The head of the 3 ← 0 band of ¹⁵N¹⁶O⁺

For the ¹Σ⁺ state of ¹⁵N¹⁶O⁺, let ρ = r/(1.068 Å) > 0 be the scaled bond length and z = 1 − 1/ρ. At rotational quantum number J, in cm⁻¹,

H_J = 1.909(−d²/dρ² + J(J + 1)/ρ²) + V, V = 711000z² − 610000z³ − 1040000z⁴ − 220000z⁵ + 13000000z⁶.

The constant B = 1.909 belongs to the reduced mass 7.7408 u. V was fitted to CCSD(T)/def2-TZVPP energies from 0.91 to 1.30 Å (rms error 10 cm⁻¹ about its unrounded minimum) and made to keep a single well outside that range; the rounded numbers define H_J.

Its eigenvalues are E(v, J), v = 0, 1, …. The R branch has lines R(J) = E(3, J + 1) − E(0, J). Find a J at which they stop rising and turn back, and prove it. All claims are about this model, not about experiment.

Bounds, including derived ones, are rounded outwards (lower ones down, upper ones up). Widths come from the rounded bounds, not all of which are printed.

An uncertified grid solution has rotational constants B₀ = 1.90024 and B₃ = 1.84691. With m = J + 1 the lines are then near 6785.24 + 3.74715m − 0.05333m², highest at J ≈ 34.1. The centrifugal term −4Dm³, with D = 1.909²/711000 = 5.13×10⁻⁶, moves this to 33.4, and the grid's own lines peak at J = 33. A proof needs opposite signs for

R(33) − R(32) = E(3, 34) − E(3, 33) − E(0, 33) + E(0, 32),
R(34) − R(33) = E(3, 35) − E(3, 34) − E(0, 34) + E(0, 33).

Upper bounds alone decide neither. Sharp lower bounds up to v = 3 need a rough one on v = 4. Sturm's theorem gives V ≥ 541000(z − 0.0021)² − 10 on z < 1. This Kratzer potential has the exact levels 541000·0.9979²·(1 − g/n²) − 10, with g = 541000/1.909 = 283394.447 and n = v + ½ + √(g + (J + ½)²). Hence E(4, 32) ≥ 10934 (n = 537.839195), E(4, 33) ≥ 11055 (n = 537.901066), E(4, 34) ≥ 11180 (n = 537.964804) and E(4, 35) ≥ 11309 (n = 538.030409).

At J = 34, the 4 functions ρ^(598.5 + k) exp(−590ρ), k = 0, 1, 2, 3, have Ritz values θ = 3414.323, 5689.604, 7931.178, 10139.914, rounded up. The residuals (H − θᵢ)φᵢ of the Ritz vectors have the Gram matrix

G ≈ [199.366, −1019.68, −15.8579, 74.1243; −1019.68, 5365.17, −1294.99, 463.058; −15.8579, −1294.99, 13662.5, −3071.77; 74.1243, 463.058, −3071.77, 26110.0].

The distances to 11180 are d = 7765.68, 5490.40, 3248.82, 1040.09. Lehmann's lower bounds are the eigenvalues of the matrix form of Temple's formula,

θᵢδᵢⱼ − Gᵢⱼ/√(dᵢdⱼ) ≈ [3414.297, 0.156, 0.003, −0.026; 0.156, 5688.626, 0.307, −0.194; 0.003, 0.307, 7926.973, 1.671; −0.026, −0.194, 1.671, 10114.810],

namely E(0, 34) ≥ 3414.297, E(1, 34) ≥ 5688.626, E(2, 34) ≥ 7926.971 and E(3, 34) ≥ 10114.810.

The table's first two rows take their upper bounds from ρ^598.5 to ρ^601.5, times exp(−590ρ), and each later row adds one power at either end. Widths of enclosures are relative to 2B = 3.818, the spacing of lines near the band's origin. Bounds that are not printed are kept to 6 decimals. Lehmann's times leave out optimizing the Kratzer potential and the exponents.

lower bounds | width of E(0, 34) | width of E(3, 34) | R(33) − R(32) | R(34) − R(33) | time
Kratzer | 4370% | 24300% | [−1092, 1094] | [−1092, 1093] | 300 ms
Lehmann, 4 functions | 0.68% | 658% | [−26, 26] | [−26, 26] | 30 ms
Lehmann, 6 functions | 0.0024% | 639% | [−25, 25] | [−25, 25] | 40 ms
Lehmann, 8 functions | 2.6×10⁻⁵% | 1.0% | [0.050, 0.128] | [−0.062, 0.016] | 40 ms
Lehmann, 10 functions | 2.6×10⁻⁵% | 0.12% | [0.0845, 0.0932] | [−0.0281, −0.0188] | 50 ms
Lehmann, 12 functions | 2.6×10⁻⁵% | 0.00058% | [0.088984, 0.089029] | [−0.023314, −0.023266] | 60 ms

Both signs are first decided with 10 functions. The last row gives

J | E(0, J) | E(3, J + 1) | R(J)
32 | [3161.216170, 3161.216171] | [10011.173077, 10011.173098] | [6849.956906, 6849.956928]
33 | [3285.892945, 3285.892946] | [10135.938858, 10135.938880] | [6850.045912, 6850.045935]
34 | [3414.300937, 3414.300938] | [10264.323559, 10264.323583] | [6850.022621, 6850.022646]

So the R branch of ¹⁵N¹⁶O⁺ turns back at J = 33, about 64.8 cm⁻¹ above the band's origin. The rigid estimate 34.1 is 1 line too late, and the corrected one, 33.4, names the right line.

Gaps and ratios use the printed bounds unless stated. Intermediate decimals and uncertified values are each rounded from full precision.